Lower bounds from smaller clusters, for a negative biexciton with hole masses 10 and 3 and electron masses 5, 1 and 1 in a plane

Five point charges move in a continuous plane, with H = Σ pᵢ²/2mᵢ + Σᵢ<ⱼ qᵢqⱼ/rᵢⱼ and ħ = 1. Particles 1 to 5 have charges +1, −1, +1, −1, −1 and masses 10, 5, 3, 1, 1. E is the bottom of the spectrum, at zero total momentum, with identical particles symmetric in space. Labels such as 12 name groups of particles. Bound E by splitting H.

Bounds are rounded outwards (lower ones down, upper ones up). Gaps, and percentages of them, come from the printed numbers.

If H is split into pieces, E is at least the sum of their ground energies. An attraction −g/r with kinetic energy νk²/2, where the momentum k is conjugate to the separation, has the ground energy −2g²/ν. An isolated pair has ν = 1/mᵢ + 1/mⱼ:
attracting pairs | g | ν | energy alone
12 | 1 | 0.3 | −20/3
14, 15 | 1 | 1.1 | −20/11
23 | 1 | 8/15 | −3.75
34, 35 | 1 | 4/3 | −1.5

Drop the repulsions (13, 24, 25, 45) and divide each particle's kinetic energy equally among its attractions. Rounded down, the pairs get ν₁₂ = 2/15; ν₁₄ = ν₁₅ = 8/15; ν₂₃ = 0.2111; ν₃₄ = ν₃₅ = 11/18, so E ≥ −2[1/(2/15) + 2 × 1/(8/15) + 1/0.2111 + 2 × 1/(11/18)] ≥ −38.520. Better, particle 1 gives all to 12; 2 gives all to 12; 3 gives all to 23; 4 gives 0.5 to 14 and 0.5 to 34; 5 gives 0.5 to 15 and 0.5 to 35. Then ν₁₂ = 0.3; ν₁₄ = ν₁₅ = ν₃₄ = ν₃₅ = 0.5; ν₂₃ = 1/3, and E ≥ −2[1/0.3 + 4 × 1/0.5 + 1/(1/3)] ≥ −28.667.

At zero total momentum p₁ can be eliminated, and any combination Σcₙpₙ with cⱼ − cᵢ = 1 (and c₁ = 0) is conjugate to the separation of i and j. A semidefinite program picks
k₁₂ = p₂ + 0.533p₃ + 0.333p₄ + 0.333p₅, ν₁₂ = 0.274
k₁₄ = 0.06p₂ + 0.143p₃ + p₄ + 0.083p₅, ν₁₄ = 0.645
k₁₅ = 0.06p₂ + 0.143p₃ + 0.083p₄ + p₅, ν₁₅ = 0.645
k₂₃ = −0.213p₂ + 0.787p₃ + 0.208p₄ + 0.208p₅, ν₂₃ = 0.406
k₃₄ = −0.032p₂ − 0.237p₃ + 0.763p₄ − 0.053p₅, ν₃₄ = 0.684
k₃₅ = −0.032p₂ − 0.237p₃ − 0.053p₄ + 0.763p₅, ν₃₅ = 0.684
To three decimals, Σνk² is 0.298p₂² + 0.433p₃² + 1.098p₄² + 1.098p₅² + 0.199p₂·p₃ + 0.199p₂·p₄ + 0.199p₂·p₅ + 0.2p₃·p₄ + 0.2p₃·p₅ + 0.199p₄·p₅, and twice the kinetic energy is 0.3p₂² + 0.433p₃² + 1.1p₄² + 1.1p₅² + 0.2p₂·p₃ + 0.2p₂·p₄ + 0.2p₂·p₅ + 0.2p₃·p₄ + 0.2p₃·p₅ + 0.2p₄·p₅. Unrounded, the latter minus the former is positive semidefinite. So E ≥ −2[1/0.274 + 2 × 1/0.645 + 1/0.406 + 2 × 1/0.684] ≥ −24.275.

A triple can also keep part of a repulsion. Each takes a positive part of the kinetic form, which fixes its three ν (rounded here, with their shares of the isolated values; the rest of each is spent in triples that lack that pair). Its energy is at least inf (hφ)/φ for its Hamiltonian h and any φ > 0 (Barta). Here log φ is a polynomial of 255 terms in compactified distances, and Bernstein expansions verify the infimum. With optimized shares:
124 (and likewise 125): potential −0.28/r₁₂ − 0.71/r₁₄ + 0.67/r₂₄, with ν₁₂ = 0.08103 (27%), ν₁₄ = 0.50887 (46%), ν₂₄ = 0.28437 (24%). Its pair 14 alone would have −1.981, and the triple is above −2.0053.
145: potential −0.19/r₁₄ − 0.19/r₁₅ + 0.23/r₄₅, with ν₁₄ = 0.1481 (13%), ν₁₅ = 0.1481 (13%), ν₄₅ = 0.2464 (12%). Its pair 14 alone would have −0.4875, and the triple is above −0.4975.
123: potential −0.44/r₁₂ − 0.66/r₂₃ + 0.77/r₁₃, with ν₁₂ = 0.1334 (44%), ν₂₃ = 0.3001 (56%), ν₁₃ = 0.0626 (14%). Its pair 23 alone would have −2.903, and the triple is above −2.9523.
234 (and likewise 235): potential −0.17/r₂₃ − 0.3/r₃₄ + 0.33/r₂₄, with ν₂₃ = 0.08881 (17%), ν₃₄ = 0.26984 (20%), ν₂₄ = 0.06244 (5.2%). Its pair 34 alone would have −0.6671, and the triple is above −0.6772.
345: potential −0.6/r₃₄ − 0.6/r₃₅ + 0.77/r₄₅, with ν₃₄ = 0.4993 (37%), ν₃₅ = 0.4993 (37%), ν₄₅ = 0.2501 (13%). Its pair 34 alone would have −1.442, and the triple is above −1.4628.
134 (and likewise 135): potential −0.1/r₁₄ − 0.1/r₃₄ + 0.115/r₁₃, with ν₁₄ = 0.1161 (11%), ν₃₄ = 0.1195 (9.0%), ν₁₃ = 0.0009 (0.21%). Its pair 14 alone would have −0.1723, and the triple is above −0.2103.
So E ≥ −2 × 2.0053 − 0.4975 − 2.9523 − 2 × 0.6772 − 1.4628 − 2 × 0.2103 ≥ −10.699.

From above, 300 correlated Gaussians give E ≤ −8.436, in ball arithmetic. Relative to that energy:
pieces | E ≥ | gap | seconds
pairs, equal shares | −38.520 | 357% | –
pairs, tuned shares | −28.667 | 240% | –
pairs, mixed momenta | −24.275 | 188% | 0.03
triples | −10.699 | 27% | 170
Thus −10.699 ≤ E ≤ −8.436, from the row for triples. Triples close 86% of the gap that pairs leave.

The rest is uncertified. The triples' own trial energies add up to −10.551, so up to about 6.5% of their gap comes from bounding them, and the rest from the splitting. With the repulsions dropped, the best triples would give about −23.2. In the Gaussian state the repulsion is 1.97 (13), 2.70 (24, 25) and 0.933 (45), or 35% of the pairs' gap of 15.839. Each triple's mean in that state exceeds its bound. The last column is the loss, relative to |E|, of the best splitting without that triple and its copies.
triple | mean | excess, over all copies | loss without it
124 (×2) | −1.7878 | 0.4350 | 26%
145 | −0.1729 | 0.3246 | 1.9%
123 | −2.7537 | 0.1986 | 29%
234 (×2) | −0.3614 | 0.6316 | 9.6%
345 | −1.1128 | 0.3500 | 9.1%
134 (×2) | −0.0492 | 0.3222 | 3.7%

The relaxations' optimal ⟨1/r⟩, beside the Gaussian state's:
pairs | coupling | pairs' optimum | triples' optimum | Gaussians
12 | −1 | 14.6 | 8.8 | 12.8
13 | +1 | dropped | 1.3 | 1.97
14, 15 | −1 | 6.20 | 2.9 | 1.46
23 | −1 | 9.85 | 4.5 | 2.47
24, 25 | +1 | dropped | 0.83 | 1.35
34, 35 | −1 | 5.85 | 2.8 | 2.15
45 | +1 | dropped | 0.58 | 0.933